Positive kernels for the spin-½ chain with Heisenberg couplings 2/(r² + 1) and short-range Ising bonds

Each site n ∈ ℤ has a spin Sₙ of length ½ (ħ = 1), and

H = Σₙ Σᵣ J(r) Sₙ·Sₙ₊ᵣ + Σₙ [−0.5 SᶻₙSᶻₙ₊₁],

with J(r) = 2/(r² + 1) for every r ≥ 1. Bound the ground-state energy per site, e, with no cut-off on the range.

Bounds are rounded outwards (lower ones down, upper ones up), and each term of a lower bound, such as the self-energy, is rounded down. Gaps and percentages come from the printed numbers.

For a block of ℓ adjacent spins with total spin T, let Q(ℓ) = T² ≥ 0. Summed over positions, it holds each pair at distance r < ℓ with weight 2(ℓ − r), and each Sₙ² with weight ℓ. Since J = 1, 2/5, 1/5, 2/17, 1/13, 2/37, … is convex, the numbers a(ℓ) = [J(ℓ − 1) − 2J(ℓ) + J(ℓ + 1)]/2 are positive: a(4) = 23/1105, a(5) = 73/8177, a(6) ≈ 0.00441, a(7) ≈ 0.00241, …. Per site, the sum of a(ℓ)Q(ℓ) over ℓ ≥ 4 is ½G(0) Sₙ² + Σᵣ G(r) Sₙ·Sₙ₊ᵣ, where G equals J for r ≥ 3 and continues inwards along a straight line, G(2) = 24/85, G(1) = 31/85 and G(0) = 38/85. G is called a positive kernel because this operator is nonnegative. Odd blocks have half-integer spin and Q ≥ 3/4, so it is even at least (3/4)[a(5) + a(7) + …] ≥ 0.0099.

Taking that operator out of H leaves J − G = 54/85 at r = 1 and 2/17 at r = 2, the short-range terms, and the self-energy −(19/85) Sₙ² = −57/340. Apart from that constant, this is the sum of the translates of

K = (27/85) (S₁·S₂ + S₂·S₃) + (2/17) S₁·S₃ − (1/4) (Sᶻ₁Sᶻ₂ + Sᶻ₂Sᶻ₃),

and so at least K's lowest level per site. The sectors of K begin at −0.21275 for total Sᶻ = ±½ (3 states) and 43/680 ≈ 0.063 for ±3/2 (1). So e ≥ −0.2128 − 0.1677 + 0.0099 = −0.3706.

A matrix-product state of bond dimension 24, with blocks of over 49 spins bounded piecewise by Cauchy–Schwarz, gives e ≤ −0.326. It has ⟨Q(4)⟩ = 0.77, ⟨Q(5)⟩ = 0.88, ⟨Q(6)⟩ = 0.86, ⟨Q(7)⟩ = 0.93 and ⟨Q(12)⟩ = 1.02. Its Σ a(ℓ)[⟨Q(ℓ)⟩ − min Q(ℓ)] over 4 ≤ ℓ ≤ 49 is 0.0247, which is 55% of the gap from −0.326 down to −0.3706.

Using only blocks with ℓ ≥ 6 gives G(0), …, G(4) ≈ 0.1913, 0.1684, 0.1455, 0.1227, 0.09979, so J − G ≈ 0.8316, 0.2545, 0.0773, 0.0179. Sharing each remaining term unevenly among its copies on five spins gives

K = 0.1 S₁·S₂ + 0.3158 S₂·S₃ + 0.3158 S₃·S₄ + 0.1 S₄·S₅ + 0.2545 S₂·S₄ + 0.03865 S₁·S₄ + 0.03865 S₂·S₅ + 0.0179 S₁·S₅ − 0.1 Sᶻ₁Sᶻ₂ − 0.15 Sᶻ₂Sᶻ₃ − 0.15 Sᶻ₃Sᶻ₄ − 0.1 Sᶻ₄Sᶻ₅.

The sectors of K begin at −0.27881 for total Sᶻ = ±½, −0.195 for ±3/2 and 6813/40000 ≈ 0.170 for ±5/2. So e ≥ −0.2789 − 0.0718 (self-energy) + 0.0032 (odd blocks) − 0.0001 (rounding of the couplings) = −0.3476.

Below, couplings that fit in a cluster are bounded by minimizing over density matrices with equal left and right marginals. The longer ones are each set to their least value, −0.75 J(r), or absorbed in a kernel that equals J at those distances. It is the straight line, or an optimized one that may hold any squares of weighted sums of 25 adjacent spins and reweight the odd blocks. A gap is the distance to −0.326 as a fraction of |e| ≈ 0.326.

spins | ΣJ beyond the cluster | bond by bond | gap | straight line | gap | optimized | gap | its time
3 | 0.75 | −0.887 | 172% | −0.3705 | 14% | −0.367 | 13% | 0.1 s
4 | 0.55 | −0.836 | 156% | −0.369 | 13% | −0.367 | 13% | 0.2 s
5 | 0.44 | −0.661 | 103% | −0.347 | 6.4% | −0.346 | 6.1% | 0.2 s
6 | 0.36 | −0.638 | 96% | −0.347 | 6.4% | −0.346 | 6.1% | 0.3 s
7 | 0.30 | −0.561 | 72% | −0.339 | 4.0% | −0.338 | 3.7% | 0.5 s
8 | 0.26 | −0.549 | 68% | −0.338 | 3.7% | −0.338 | 3.7% | 3 s

Altogether −0.338 ≤ e ≤ −0.326. The lower bound comes from the table's optimized entry for eight spins, by a separate certificate that is not printed. On eight spins the optimized kernel leaves a gap of 0.012, 19 times smaller than the 0.223 from bounding far bonds one by one. The kernels there, and the uncertified means of Sₙ·Sₙ₊ᵣ, are:

r | J | straight-line G | optimized G | mean with the optimized G | in the trial state
0 | – | 0.082 | 0.082 | – | –
1 | 1.0 | 0.075 | 0.077 | −0.449 | −0.433
2 | 0.40 | 0.069 | 0.073 | 0.177 | 0.150
3 | 0.20 | 0.063 | 0.066 | −0.162 | −0.115
4 | 0.12 | 0.056 | 0.060 | 0.132 | 0.077
5 | 0.077 | 0.050 | 0.053 | −0.162 | −0.065
6 | 0.054 | 0.044 | 0.046 | 0.177 | 0.050
7 | 0.040 | 0.037 | 0.039 | −0.449 | −0.044